A particle in a polyomino of 17 squares

A B C D ·
E F G H ·
I J K L ·
M N O P Q

A to Q are unit squares. Bound the lowest eigenvalue λ of the continuum −∇² in the lettered region, with ψ = 0 on its walls. Where is the coarse lower bound's slack?

Bounds are rounded outwards (lower ones down, upper ones up). Gaps come from the printed bounds.

Enlarging the region lowers λ, so the enclosing 5×4 box gives λ ≥ π²(1/25 + 1/16) ≥ 1.011. Rounding it into a disc of the same area 17 also lowers it (Faber–Krahn), so λ ≥ 2.4048²π/17 ≥ 1.068. Along a wall-to-wall chord of length ℓ, the kinetic energy is at least π²/ℓ² per unit probability. Summed over the axis-parallel chords through a point, 1/ℓ² is 1/25 + 1/16 = 41/400 in M, N, O and P; 1/16 + 1/16 = 1/8 in A, B, C, D, E, F, G, H, I, J, K and L; 1/25 + 1 = 26/25 in Q. So λ ≥ 41π²/400 ≥ 1.011.

The inscribed 4×4 rectangle ABCDEFGHIJKLMNOP gives λ ≤ π²/8 ≤ 1.234.

Hersch's method gives each shared edge its own number p, and adds p∫ψ² over that edge to the energy on one side and −p∫ψ² on the other, which changes nothing in total. Each square then separates into intervals with these Robin coefficients at their ends (∞ at walls), and λ is at least the lowest square's level. The table gives each interval's two coefficients and its ground state, with rounded constants and coordinates measured within the square, and adds up the exact levels, each rounded down.

square | x ends: ground state | y ends: ground state | level ≥
A | (∞, −0.787): sin(0.783x) | (−0.786, ∞): sin(0.784(1−y)) | 0.6124 + 0.6151 = 1.2275
B | (0.787, −0.001): cos(0.785x − 0.79) | (−0.788, ∞): sin(0.781(1−y)) | 0.6166 + 0.6096 = 1.2262
C | (0.001, 0.784): cos(0.786x − 0.0013) | (−0.788, ∞): sin(0.781(1−y)) | 0.6172 + 0.6096 = 1.2268
D | (−0.784, ∞): sin(0.788(1−x)) | (−0.789, ∞): sin(0.779(1−y)) | 0.6206 + 0.6069 = 1.2275
E | (∞, −0.787): sin(0.783x) | (−0.001, 0.786): cos(0.785y + 0.0013) | 0.6124 + 0.6159 = 1.2283
F | (0.787, −0.005): cos(0.782x − 0.79) | (−0.003, 0.788): cos(0.784y + 0.0038) | 0.6117 + 0.6147 = 1.2264
G | (0.005, 0.783): cos(0.788x − 0.0063) | (−0.011, 0.788): cos(0.778y + 0.014) | 0.6214 + 0.6049 = 1.2263
H | (−0.783, ∞): sin(0.790(1−x)) | (−0.011, 0.789): cos(0.778y + 0.014) | 0.6234 + 0.6055 = 1.2289
I | (∞, −0.788): sin(0.781x) | (0.784, 0.001): cos(0.786y − 0.78) | 0.6096 + 0.6172 = 1.2268
J | (0.788, −0.009): cos(0.779x − 0.79) | (0.783, 0.003): cos(0.787y − 0.78) | 0.6074 + 0.6190 = 1.2264
K | (0.009, 0.743): cos(0.776x − 0.012) | (0.778, 0.011): cos(0.791y − 0.78) | 0.6014 + 0.6256 = 1.2270
L | (−0.743, ∞): sin(0.856(1−x)) | (0.577, 0.011): cos(0.703y − 0.69) | 0.7325 + 0.4941 = 1.2266
M | (∞, −0.789): sin(0.779x) | (∞, −0.784): sin(0.788y) | 0.6069 + 0.6206 = 1.2275
N | (0.789, −0.012): cos(0.777x − 0.79) | (∞, −0.783): sin(0.790y) | 0.6043 + 0.6234 = 1.2277
O | (0.012, 0.72): cos(0.768x − 0.016) | (∞, −0.778): sin(0.798y) | 0.5905 + 0.6371 = 1.2276
P | (−0.72, 2.956): sin(0.248(1−x) + 0.084) | (∞, −0.577): sin(1.08y) | 0.0615 + 1.1668 = 1.2283
Q | (−2.956, ∞): sinh(2.94(1−x)) | (∞, ∞): sin(πy) | −8.6408 + 9.8696 = 1.2288

Hence λ ≥ 1.2262, set by B. Subdividing tightens this. Each row below uses the optimal p on its grid for the lower bound, and Rayleigh–Ritz with piecewise biquadratic functions for the upper one. Graded parts grow as 1:3:5:… from both ends.

parts per side | numbers p | functions | lower | upper | gap/upper | time
1 | 25 | 51 | 1.2269 | 1.2312 | 0.35% | 7 ms
2 equal | 118 | 237 | 1.2280 | 1.2301 | 0.17% | 20 ms
4 equal | 508 | 1017 | 1.22891 | 1.22983 | 0.075% | 40 ms
8 equal | 2104 | 4209 | 1.22935 | 1.22976 | 0.033% | 0.2 s
8 graded | 2104 | 4209 | 1.22953 | 1.22973 | 0.016% | 0.2 s
16 graded | 8560 | 17121 | 1.229658 | 1.229714 | 0.0046% | 1.4 s

The certificate's 1.2262 closes 98% of the gap between Faber–Krahn's 1.068 and the upper bound 1.229714.

With undivided squares, the best p makes all 17 levels equal, and their Lagrange multipliers act as probabilities. On the best trial state the 17 inequalities have a total slack of 1.229714 − 1.2269 ≈ 0.0028. The shares, uncertified, are:

square | multiplier | trial probability | slack
K | 16.9% | 16.8% | 1.0%
G | 16.6% | 16.7% | 0.1%
J | 16.6% | 16.7% | <0.1%
F | 16.5% | 16.6% | <0.1%
L | 3.9% | 3.8% | 11.1%
O | 3.8% | 3.8% | 0.2%
H, N, C, I, B, E (each) | 3.7% | 3.7% | <0.1%
P | 1.1% | 1.0% | 77.7%
A, D, M (each) | 0.8% | 0.8% | <0.1%
Q | <0.1% | <0.1% | 9.9%